A moment hierarchy for spins 1/2 on a polyhedron of 6 triangles, 6 pentagons and 2 hexagons

All 18 sites have spin s = 1/2. H = Σ J Sᵢ·Sⱼ over 30 bonds:
J = 1 on the path 1–2–…–18, 1–6, 1–12, 2–12, 3–5, 4–13, 5–17, 6–8, 7–18, 9–11, 9–16, 10–14, 13–15, 16–18
It has 262,144 states and 6 site symmetries. Enclose its ground-state energy E₀.

Bounds are rounded outwards (lower ones down, upper ones up). Gaps and percentages come from the printed bounds.

Luttinger–Tisza. As a matrix, J + diag(μ) ⪰ 0 for μ = 2.07 on {1,4,8,11,15,17}, 1.71 on {2,3,7,10,14,18} and 2.95 on {5,6,9,12,13,16}. Then H + ½Σ μSᵢ² is a sum of squares, and E₀ ≥ −½Σ μ s(s+1) = −½(6×2.07×0.75 + 6×1.71×0.75 + 6×2.95×0.75) ≥ −15.1425. With s² instead, unentangled states have ⟨H⟩ ≥ −5.0475.

Or split H into solvable pieces and their symmetry images, and add up the minima. S(A) sums the spins on the sites A:
  0.5 S₅·S(3,4,6,17) ≥ −0.5×(1/2)×(2 + 1) = −0.75 [6 images]
  0.5 S₁·S(2,6,12) ≥ −0.5×(1/2)×(3/2 + 1) = −0.625 [6 images]
  0.5 S₂·S(1,3,12) ≥ −0.5×(1/2)×(3/2 + 1) = −0.625 [6 images]
Pairs in several pieces get their full J: 2×0.5 = 1 on 1–2, 1–6, 1–12, 2–3, 2–12, 5–6 (and pairs equivalent by symmetry). So E₀ ≥ −6×0.75 − 6×0.625 − 6×0.625 = −12. Luttinger–Tisza's optimum would make 0.5 S₅·S(3,4,6,17) ≈ −1.10, below its minimum.

Singlets on 1–2, 3–4, 5–17, 6–8, 7–18, 9–16, 10–14, 11–12, 13–15 give E₀ ≤ −9×0.75 = −6.75.

Matrix-product states of spin 0 keeping 10, 30, 100 and 126 multiplets (2 s) certify E₀ ≤ −8.7413, −8.7958, −8.7977 and −8.7977. From below, minimize ⟨H⟩ over moments that obey ⟨O†O⟩ ≥ 0 for O in a growing span of operators, and two commutator conditions that any ground state meets. Quadratics are Sᵢ·Sⱼ, Sᵢ×Sⱼ and the symmetric traceless tensors SᵢᵃSⱼᵇ. Gaps are relative to the best trial energy, −8.7977:
  the identity and the 18 spins, which is Luttinger–Tisza with the best μ (30 moments, <0.1 s): E₀ ≥ −15.0930, gap 72%
  + quadratics on the 30 bonds (234 moments, <0.1 s): E₀ ≥ −9.5174, gap 8.2%
  + quadratics on 84 pairs within distance 2 (1158 moments, 1 s): E₀ ≥ −9.2410, gap 5.0%
  + quadratics on all 153 pairs (1614 moments, 5 s): E₀ ≥ −9.0507, gap 2.9%
  + ⟨[H, Sᵢ·Sⱼ×Sₖ]⟩ = 0 (1614 moments, 4 s): E₀ ≥ −9.0259, gap 2.6%
  + ⟨[O†, [H, O]]⟩ ≥ 0 (1614 moments, 23 s): E₀ ≥ −8.9874, gap 2.2%
  + Sᵢ(Sⱼ·Sₖ) and Sᵢ·Sⱼ×Sₖ on connected sites (4394 moments, 55 s): E₀ ≥ −8.8546, gap 0.65%
So −0.49193 ≤ E₀/18 ≤ −0.48876. Entanglement gains at least −5.0475 + 8.7977 = 3.7502, and the enclosure's width, 0.0569, is 1.5% of that.

The quadratics gain 6.0423 in reaching −9.0507. That bound falls to −9.2111 (3% of the gain lost) without Sᵢ·Sⱼ, falls to −9.2361 (3% of the gain lost) without Sᵢ×Sⱼ and falls to −9.0719 (under 1% of the gain lost) without the tensors.

Uncertified mean ⟨Sᵢ·Sⱼ⟩ in the last relaxation (trial state in brackets), for 45 of the 153 pairs:
  distance 1: −0.183 (−0.179) on 6 pairs like 1–2, −0.450 (−0.446) on 6 pairs like 1–6, −0.317 (−0.320) on 6 pairs like 1–12, −0.643 (−0.652) on 3 pairs like 2–3, −0.051 (−0.043) on 6 pairs like 2–12, −0.305 (−0.305) on 3 pairs like 5–6
  distance 2: 0.115 (0.117) on 6 pairs like 1–3
  distance 3: −0.236 (−0.238) on 3 pairs like 1–4
  distance 4: 0.133 (0.135) on 6 pairs like 1–16
The pieces' gap of 36% arises as the trial state's unrounded correlations give 0.5 S₅·S(3,4,6,17) ≈ −0.56 against −0.75, 0.5 S₁·S(2,6,12) ≈ −0.47 against −0.625 and 0.5 S₂·S(1,3,12) ≈ −0.44 against −0.625.

With ⟨H⟩ at most the trial energy, quadratics and commutators certify that in any ground state ⟨Sᵢ·Sⱼ⟩, averaged over the 6 pairs like 2–12, is in [−0.245, 0.057], which leaves its sign open. Likewise S(S+1) ≤ 1.7, so the total spin is 0.